Lattice gas on the 1/5-depleted square lattice, with V₁, V₁′, V₂ and W

The infinite 1/5-depleted square lattice consists of the integer points (x, y) with x + 2y not divisible by 5, with metric R² = x² + y². Each site has an occupation n = 0 or 1, and H = Σ V nᵢnⱼ + Σ W nᵢnⱼnₖ, counting each pair once, with couplings labelled by symmetry class. W acts on every image of the right triangle (1,0), (2,0), (1,1) (1 per site).

class | R² | example | pairs per site
1 | 1 | (1,0) to (2,0) | 1
1′ | 1 | (0,1) to (1,1) | 1/2
2 | 2 | (1,0) to (0,1), ends share no class-1 neighbours | 1

Bound the least energy per site E₀ at each density θ from 0 to 1, for (V₁, V₁′, V₂, W) = (5, 3, 2, 1), (10, 6, 3, −1), (4, 4, 2, −1), (20, 17, 7, −2) and (10, 5, 1, −2).

With spatial averages θ = ⟨n⟩, P = ⟨nᵢnⱼ⟩ and T = ⟨nᵢnⱼnₖ⟩, the energy per site is E = V₁P₁ + (1/2)V₁′P₁′ + V₂P₂ + WT. An inequality that holds in every state of a small cluster can be averaged over all the cluster's symmetry images. That makes it a linear constraint on these moments in any configuration, periodic or not. Below, a, b, c, … are the values on a cluster's sites, in order, and brackets give the classes of their pairs. Coexisting domains of two structures attain the chord between their points (θ, E). Kanamori's method proves a chord to be E₀ by writing E minus the chord as a sum of nonnegative terms.

For (5, 3, 2, 1), E = 5P₁ + (3/2)P₁′ + 2P₂ + T. A search of periodic cells suggests these structures, with moments (θ, P₁, P₁′, P₂, T):
I: the empty lattice; (0, 0, 0, 0, 0); E = 0
II: particles only where 2x − y ≡ 1, 4, 8, 12 mod 15 (12-site cell); (1/3, 0, 0, 0, 0); E = 0
III: particles only where 2x − y ≡ 1, 4 mod 5 (4-site cell); (1/2, 0, 1/2, 0, 0); E = 3/4
IV: vacancies only where 2x − y ≡ 1, 4, 8, 12 mod 15 (12-site cell); (2/3, 1/3, 1/3, 1/3, 1/6); E = 3
V: vacancies only where 2x − y ≡ 3 mod 5 (4-site cell); (3/4, 1/2, 1/2, 1/2, 1/4); E = 9/2
VI: the full lattice; (1, 1, 1, 1, 1); E = 19/2

Chord I–II is exact, as E = 5P₁ + (3/2)P₁′ + 2P₂ + T ≥ 0.
On the right triangle a (1,0), b (0,1), c (1,1) [ac in class 1; bc in 1′; ab in 2], the integer N = a+b+c has ⟨N⟩ = 3θ and ⟨N²⟩ = 3θ + 2P₁ + 2P₁′ + 2P₂, so (N−1)(N−2) ≥ 0 gives L₁ = 1 − 3θ + P₁ + P₁′ + P₂ ≥ 0.
Chord II–III is exact, as E − ((9/2)θ − 3/2) = (3/2)L₁ + (7/2)P₁ + (1/2)P₂ + T ≥ 0.
On (1,0), (0,1) [in class 2], L₂ = ⟨(1−a)(1−b)⟩ = 1 − 2θ + P₂ ≥ 0.
On (1,0), (2,0) [in class 1], L₃ = ⟨(1−a)(1−b)⟩ = 1 − 2θ + P₁ ≥ 0.
On the square a (1,0), b (2,0), c (1,1), d (2,1), add these lines, whose means follow the arrows:
  −(a + b + c + d) → −4θ
  abc + abd + acd + bcd → 4T
Over 2⁴ states the least sum is −2, so L₄ = 1 − 2θ + 2T ≥ 0.
Chord III–IV is exact, as E − ((27/2)θ − 6) = (3/2)L₁ + (1/2)L₂ + (7/2)L₃ + (1/2)L₄ ≥ 0.
On (0,1), (1,1) [in class 1′], L₅ = ⟨(1−a)(1−b)⟩ = 1 − 2θ + P₁′ ≥ 0.
Chord IV–V is exact, as E − (18θ − 9) = 2L₂ + 5L₃ + (1/2)L₄ + (3/2)L₅ ≥ 0.
On (1,0), (2,0), (1,1) [ab, ac in class 1; abc in T], L₆ = ⟨a(1−b)(1−c)⟩ = θ − 2P₁ + T ≥ 0.
Chord V–VI is exact, as E − (20θ − 21/2) = 2L₂ + 7L₃ + (3/2)L₅ + L₆ ≥ 0.

So at chemical potential μ the ground state has θ = 1/3 for 0 < μ < 9/2, θ = 1/2 for 9/2 < μ < 27/2, θ = 2/3 for 27/2 < μ < 18 and θ = 3/4 for 18 < μ < 20. A linear program at fixed θ also bounds E₀, starting from the range that the one-site moment leaves each term alone (Fréchet's inequalities). The table gives its bound at the θ of II, III, IV and V as larger clusters are admitted, and the worst gap there, relative to the 3/2 by which III beats a random arrangement with the same θ, which has E = 9/4.

θ | 1/3 | 1/2 | 2/3 | 3/4 | gap
each term alone (Fréchet) | 0 | 0 | 17/6 | 9/2 | 50%
plus L on ≤ 3 sites | 0 | 3/4 | 17/6 | 9/2 | 11%
plus L on ≤ 4 sites | 0 | 3/4 | 3 | 9/2 | 0

For (10, 6, 3, −1), E = 10P₁ + 3P₁′ + 3P₂ − T. The candidates are:
I: θ = 0, E = 0
II: θ = 1/3, E = 0
III: θ = 1/2, E = 3/2
VII: vacancies only at (1,0), (3,0), (0,1), (2,1), (1,3), (0,4), with periods (4,−2), (2,4) (16-site cell); (5/8, 1/4, 1/4, 3/8, 1/4); E = 33/8
IV: θ = 2/3, E = 31/6
VIII: vacancies only where 3x + y ≡ 2, 8 mod 10 (8-site cell); (3/4, 1/2, 1/2, 1/2, 1/2); E = 15/2
VI: θ = 1, E = 15

On (1,0), (2,0), (1,1) [ac in class 1; abc in T], L₇ = ⟨ac(1−b)⟩ = P₁ − T ≥ 0.
Chord I–II is exact, as E = L₇ + 9P₁ + 3P₁′ + 3P₂ ≥ 0.
Chord II–III is exact, as E − (9θ − 3) = 3L₁ + L₇ + 6P₁ ≥ 0.
Chord III–VII is exact, as E − (21θ − 9) = 3L₁ + 6L₃ + L₇ ≥ 0.
On a (1,0), b (0,1), c (1,1), d (2,1), e (0,2), f (0,3), g (1,3), add:
  −g − 2a − 3(b + e + f) − 4c → −16θ
  2(ac + cd) + be + fg → 6P₁
  bc + ef → 2P₁′
  2ab + ce + eg → 4P₂
  bf − bd → 0, in a further class 3, with R² = 4
  cf − dg → 0, in a further class 4, with R² = 5
  −2acd → −2T
Over 2⁷ states the least sum is −7, so L₈ = 7 − 16θ + 6P₁ + 2P₁′ + 4P₂ − 2T ≥ 0.
Chord VII–IV is exact, as E − (25θ − 23/2) = L₁ + 6L₃ + L₅ + (1/2)L₈ ≥ 0.
Chord IV–VIII is exact, as E − (28θ − 27/2) = L₂ + 7L₃ + 2L₅ + (1/2)L₈ ≥ 0.
Chord VIII–VI is exact, as E − (30θ − 15) = 3L₂ + 9L₃ + 3L₅ + L₇ ≥ 0.
So θ = 1/3 for 0 < μ < 9, θ = 1/2 for 9 < μ < 21, θ = 5/8 for 21 < μ < 25, θ = 2/3 for 25 < μ < 28 and θ = 3/4 for 28 < μ < 30. At θ = 1/2 the linear program's bound, with Fréchet's inequalities always kept, drops from 3/2 to 3/4 without L₁ and 1 without L₇. No other single L matters there.

For (4, 4, 2, −1), E = 4P₁ + 2P₁′ + 2P₂ − T. The candidates are:
I: θ = 0, E = 0
II: θ = 1/3, E = 0
III: θ = 1/2, E = 1
VII: θ = 5/8, E = 2
VIII: θ = 3/4, E = 7/2
VI: θ = 1, E = 7

Chord I–II is exact, as E = L₇ + 3P₁ + 2P₁′ + 2P₂ ≥ 0.
Chord II–III is exact, as E − (6θ − 2) = 2L₁ + L₇ + P₁ ≥ 0.
Chord III–VII is exact, as E − (8θ − 3) = 2L₁ + L₃ + L₇ ≥ 0.
Chord VII–VIII is exact, as E − (12θ − 11/2) = L₃ + L₅ + (1/2)L₈ ≥ 0.
Chord VIII–VI is exact, as E − (14θ − 7) = 2L₂ + 3L₃ + 2L₅ + L₇ ≥ 0.
So θ = 1/3 for 0 < μ < 6, θ = 1/2 for 6 < μ < 8, θ = 5/8 for 8 < μ < 12 and θ = 3/4 for 12 < μ < 14.

For (20, 17, 7, −2), E = 20P₁ + (17/2)P₁′ + 7P₂ − 2T. The candidates are:
I: θ = 0, E = 0
II: θ = 1/3, E = 0
IX: particles only where x + y ≡ 0 mod 2 (8-site cell); (1/2, 0, 0, 1/2, 0); E = 7/2
VII: θ = 5/8, E = 37/4
IV: θ = 2/3, E = 23/2
VIII: θ = 3/4, E = 67/4
VI: θ = 1, E = 67/2

Chord I–II is exact, as E = 2L₇ + 18P₁ + (17/2)P₁′ + 7P₂ ≥ 0.
Chord II–IX is exact, as E − (21θ − 7) = 7L₁ + 2L₇ + 11P₁ + (3/2)P₁′ ≥ 0.
Chord IX–VII is exact, as E − (46θ − 39/2) = 7L₁ + 11L₃ + (3/2)L₅ + 2L₇ ≥ 0.
Chord VII–IV is exact, as E − (54θ − 49/2) = 3L₁ + 11L₃ + (7/2)L₅ + L₈ ≥ 0.
Chord IV–VIII is exact, as E − (63θ − 61/2) = 3L₂ + 14L₃ + (13/2)L₅ + L₈ ≥ 0.
Chord VIII–VI is exact, as E − (67θ − 67/2) = 7L₂ + 18L₃ + (17/2)L₅ + 2L₇ ≥ 0.
So θ = 1/3 for 0 < μ < 21, θ = 1/2 for 21 < μ < 46, θ = 5/8 for 46 < μ < 54, θ = 2/3 for 54 < μ < 63 and θ = 3/4 for 63 < μ < 67. At θ = 1/2 the linear program's bound drops from 7/2 to 7/4 without L₁ and 5/2 without L₇. No other single L matters there.

For (10, 5, 1, −2), E = 10P₁ + (5/2)P₁′ + P₂ − 2T. The candidates are:
I: θ = 0, E = 0
II: θ = 1/3, E = 0
IX: θ = 1/2, E = 1/2
VII: θ = 5/8, E = 3
VIII: θ = 3/4, E = 23/4
VI: θ = 1, E = 23/2

Chord I–II is exact, as E = 2L₇ + 8P₁ + (5/2)P₁′ + P₂ ≥ 0.
Chord II–IX is exact, as E − (3θ − 1) = L₁ + 2L₇ + 7P₁ + (3/2)P₁′ ≥ 0.
Chord IX–VII is exact, as E − (20θ − 19/2) = L₁ + 7L₃ + (3/2)L₅ + 2L₇ ≥ 0.
Chord VII–VIII is exact, as E − (22θ − 43/4) = 7L₃ + 2L₅ + (3/2)L₇ + (1/4)L₈ ≥ 0.
Chord VIII–VI is exact, as E − (23θ − 23/2) = L₂ + 8L₃ + (5/2)L₅ + 2L₇ ≥ 0.
So θ = 1/3 for 0 < μ < 3, θ = 1/2 for 3 < μ < 20, θ = 5/8 for 20 < μ < 22 and θ = 3/4 for 22 < μ < 23. At θ = 1/2 the linear program's bound drops from 1/2 to 1/4 without L₁ and −1/2 without L₇. No other single L matters there.

The searches whose results were kept took 0.4 s.